Certified bond orders and spin correlations of a C₁₀H₁₀ hydrocarbon with one square in the Hubbard model

The molecule is C₁₀H₁₀, with the SMILES C=CC(=C)C=CC1=CC=C1. Its 10 carbons, numbered in that order, have one π orbital each, and the 10 bonds are 1–2–3–4, 5–6–7–8–9–10, 3–5 and 7–10. The Hamiltonian is H = −t Σ hᵢⱼ + U Σ nᵢ↑nᵢ↓, where hᵢⱼ = Σσ (c†ᵢσ cⱼσ + h.c.) hops along a bond. Here t = 1 and U = 3, so energies are in units of t.

Consider the lowest state of this finite lattice model with 10 π electrons and total spin S = Sᶻ = 0, or the equal mixture if there are several. We bound its expectation values of 11 local operators X, such as h₁₂, n₈↑n₈↓ and S₁·S₂. A bond's order is ⟨hᵢⱼ⟩/2.

Bounds are rounded outwards (lower ones down, upper ones up). Ratios and percentages come from the printed numbers.

The Hückel levels are ±2.210, ±1.886, ±1.080, ±0.628 and 0 (twice), so 10 free electrons leave an open shell, with two in the two orbitals at 0. A Lanczos vector of spin 0 over 63,504 determinants shows that the lowest singlet has ⟨H⟩ ≤ −6.5171, against −5.6414 for the best determinant found, a correlation energy of 0.8757. So that singlet's ⟨X⟩ lies between the least and greatest values over all moments that obey its ceiling on ⟨H⟩, make ⟨A†B⟩ a positive semidefinite matrix, and have ⟨A†Z⟩ = 0 for Z = Σnᵢ − 10 and the total Sᶻ and S⁺. They are also invariant under spin rotations, particle–hole conjugation and the symmetry (8↔10). A and B run over 1, cᵢσ, nᵢ, nᵢ↑nᵢ↓, cᵢ↑cᵢ↓ and the spins Sᵢ and the families below, together with adjoints, spin-rotated images and i ↔ j.

level | added | moments | ⟨H⟩ ≥ | room under the ceiling | room/correlation energy | seconds for all X
1 | nᵢ↓cᵢ↑ on the 10 atoms | 230 | −7.3127 | 0.7956 | 91% | 2.7
2 | Sᶻᵢcⱼ↑ + S⁻ᵢcⱼ↓ on the 10 bonds | 398 | −6.8098 | 0.2927 | 33% | 5.0
3 | Sᶻᵢcₖ↑ + S⁻ᵢcₖ↓ on the 10 pairs i, k two bonds apart; c†c and cc on all 45 pairs (the D, Q and G conditions); nᵢcⱼ↑ on the 10 bonds | 1796 | −6.6076 | 0.0905 | 10% | 140
4 | stationarity conditions, ⟨[H, A†B]⟩ = 0, true of any eigenstate, for A and B of the form cᵢ↑ or nᵢ↓cᵢ↑ | 1812 | −6.6002 | 0.0831 | 9.5% | 150

Each end of each interval on ⟨X⟩ has its own verified certificate.

X | level 1 | level 2 | level 3 | level 4 | symmetry-averaged trial state
h₁₂ | [0.04, 2.00] | [0.69, 1.91] | [1.082, 1.766] | [1.287, 1.570] | 1.493
h₂₃ | [−0.30, 1.74] | [0.10, 1.42] | [0.357, 1.125] | [0.514, 0.934] | 0.710
h₃₄ | [−0.12, 1.94] | [0.40, 1.77] | [0.795, 1.600] | [0.957, 1.454] | 1.312
h₃₅ | [−0.27, 1.79] | [0.19, 1.55] | [0.471, 1.274] | [0.596, 1.130] | 0.816
h₅₆ | [−0.14, 1.93] | [0.40, 1.75] | [0.782, 1.570] | [0.919, 1.446] | 1.250
h₁₂ − h₂₃ | [−1.33, 2.09] | [−0.51, 1.65] | [0.075, 1.304] | [0.384, 1.053] | 0.783
n₃↑n₃↓ | [0.02, 0.39] | [0.061, 0.252] | [0.095, 0.203] | [0.135, 0.176] | 0.149
n₈↑n₈↓ | [0.01, 0.23] | [0.040, 0.158] | [0.0624, 0.1290] | [0.0824, 0.1118] | 0.0927
S₁·S₂ | [−0.75, 0.75] | [−0.68, −0.18] | [−0.615, −0.358] | [−0.554, −0.415] | −0.515
S₂·S₃ | [−0.70, 0.70] | [−0.47, 0.13] | [−0.290, 0.024] | [−0.242, −0.003] | −0.114
S₈·S₁₀ | [−0.73, 0.73] | [−0.51, 0.69] | [0.040, 0.190] | [0.053, 0.172] | 0.163

Level 3 proves that bond 1–2 has a higher order than 2–3 and that the spins on atoms 8 and 10 are ferromagnetically correlated. Subtracting level 4's intervals of h₁₂ and h₂₃ would give [0.353, 1.056], 1.05 times as wide as bounding the difference itself. Stationarity narrows the intervals by 21% for S₈·S₁₀ up to 62% for n₃↑n₃↓.

A worse trial state raises the ceiling. At level 3 the interval for h₂₃ then grows like this:

ceiling raised by | room | interval | width/√room
0 | 0.0905 | [0.357, 1.125] | 2.6
0.09 | 0.1805 | [0.204, 1.275] | 2.5
0.3 | 0.3905 | [−0.036, 1.499] | 2.5
1 | 1.0905 | [−0.532, 1.858] | 2.3

From the first row to the third, the width goes as the room to the power 0.47, near the ½ expected if the least energy at fixed ⟨X⟩ is quadratic in ⟨X⟩.